Is there a gap in a chain of 4 species with biased exchange?

Each site of an infinite chain has the states |0⟩, |1⟩, |2⟩, |3⟩, and H = Σhᵢ, where hᵢ acts on 2 consecutive sites as P₁ + P₂ + P₃ + P₄ + P₅ + P₆ + (1/2)P₇, with orthogonal projectors on
P₁: |01⟩ − 2|10⟩
P₂: |02⟩ − 4|20⟩
P₃: |03⟩ − 3|30⟩
P₄: |12⟩ − 3|21⟩
P₅: |13⟩ − 4|31⟩
P₆: |23⟩ − 2|32⟩
P₇: the span of |22⟩, |33⟩
Bound Δ, the infimum of the positive spectrum over all finite defects and domain walls between zero-energy states.

All bounds are rounded outwards (lower ones down, upper ones up). The percentage width comes from the printed bounds, as does the percentage after “at least”, which is rounded down.

The moves conserve the counts N(1), N(2) and N(3). Up to period 3, the repeating patterns on which no term acts are 0 and 1.

Upper bounds. H maps a finite defect in such patterns only to other shapes and positions of it, and any positive level among these is at least Δ (z is the Bloch phase per step, tried at ±1). A search of hundreds of defects for low levels gave these examples:
- …000 2 000… only hops, in steps of 1. On it 17H = 17 − 4z − 4z⁻¹. At z = 1 this is 9/17.
- …000 3 000… only hops, in steps of 1. On it 10H = 10 − 3z − 3z⁻¹. At z = 1 this is 2/5.
- …000 1 000… only hops, in steps of 1. On it 5H = 5 − 2z − 2z⁻¹. At z = 1 this is 1/5.

On 3 sites, h₁+h₂ splits the strings on which it acts into connected classes. Those with the lowest nonzero levels are:
001 010 100 (and 1 more with this spectrum): [[1,−2,0], [−2,5,−2], [0,−2,4]]/5, eigenvalues 0, 3/5, 7/5
003 030 300 (and 1 more with this spectrum): [[1,−3,0], [−3,10,−3], [0,−3,9]]/10, eigenvalues 0, 7/10, 13/10
013 031 103 130 301 310 (and 1 more with this spectrum): [[44,−40,−68,0,0,0], [−40,177,0,0,−51,0], [−68,0,153,−51,0,0], [0,0,−51,163,0,−40], [0,−51,0,0,187,−68], [0,0,0,−40,−68,296]]/170, characteristic polynomial x(x − 2)(850x² − 1700x + 777)², eigenvalues 0, 0.707 (×2), 1.29 (×2), 2
022 202 220 (and 1 more with this spectrum): [[19,−8,0], [−8,34,−8], [0,−8,49]]/34, characteristic polynomial (x − 1)(1156x² − 2312x + 803), eigenvalues (34 − √353)/34, 1, (34 + √353)/34
033 303 330 (and 1 more with this spectrum): [[6,−3,0], [−3,10,−3], [0,−3,14]]/10, characteristic polynomial (x − 1)(50x² − 100x + 33), eigenvalues (10 − √34)/10, 1, (10 + √34)/10
223 232 322 (and 1 more with this spectrum): [[7,−4,0], [−4,10,−4], [0,−4,13]]/10, characteristic polynomial (x − 1)(100x² − 200x + 59), eigenvalues (10 − √41)/10, 1, (10 + √41)/10

A short certificate, checked exactly, is M = {h₁,h₂} + ΣᵢΣ_P aᵢ(P) g(P) Pᵢ ≥ 0, where h = Σg(P) P:
projector | g | a₁, a₂ | g − Σa
P₁, P₃, P₄ | 1 | 0.5, 0.38 | 0.12
P₂ | 1 | 0.6, 0.28 | 0.12
P₅ | 1 | 0.4, 0.48 | 0.12
P₆ | 1 | 0.44, 0.44 | 0.12
P₇ | 1/2 | 0.19, 0.19 | 0.12
The anticommutators have total weight 1 at distance 1, as in H², and farther terms commute and have products ≥ 0. So the translates of M add up to at most H² − 0.12H, and Δ ≥ 0.12.

Lower bounds. Let εₘ be the least nonzero level of m consecutive terms with open ends. Terms more than 1 apart commute, so their products are ≥ 0, and ‖h‖ ≤ 1. Squaring the block and adding its translates, as Knabe did, then gives Δ ≥ (mεₘ − 1)/(m − 1). Gosset and Mozgunov's weights j(m + 1 − j) on the terms give (35/32)(ε₅ − 1/7) at m = 5. More flexibly, a semidefinite program makes Σᵢⱼhᵢhⱼ/(m − |i − j|) − γΣhᵢ/m + Y⊗1 − 1⊗Y ≥ 0 on the block, where Y acts on the excited states of m − 1 terms, within each class of strings that they connect. Over all translates Y cancels and only distant products are missing, so H² ≥ γH and Δ ≥ γ.
m | largest matrix | εₘ ≥ | in the class of | Knabe | Gosset–Mozgunov | unknowns in Y | γ | seconds
2 | 6 | 0.3596 | 223 | none | none | 8 | 0.199999 | 0.04
3 | 24 | 0.3154 | 1223 | none | 0.0213 | – | not run | 0.02
4 | 60 | 0.3047 | 11223 | 0.0729 | 0.124 | – | not run | 0.04
5 | 180 | 0.3017 | 111223 | 0.127 | 0.173 | – | not run | 0.2

What mattered at m = 2. Each version of that inequality is limited by a worst block state (uncertified), whose products at distance 0, 1, … add up to about the best γ, in units of its energy.
version | % of its energy in the leading parts of h | products by distance | γ
Y = 0 | P₇: 75, P₆: 25 | 0.624, −0.503 | 0.121
full | P₁: 100 | 1.000, −0.800 | 0.199999

So 0.199999 ≤ Δ ≤ 1/5, a width of under 0.001% of the upper bound. The level ε₅ exceeds Δ by at least 50%.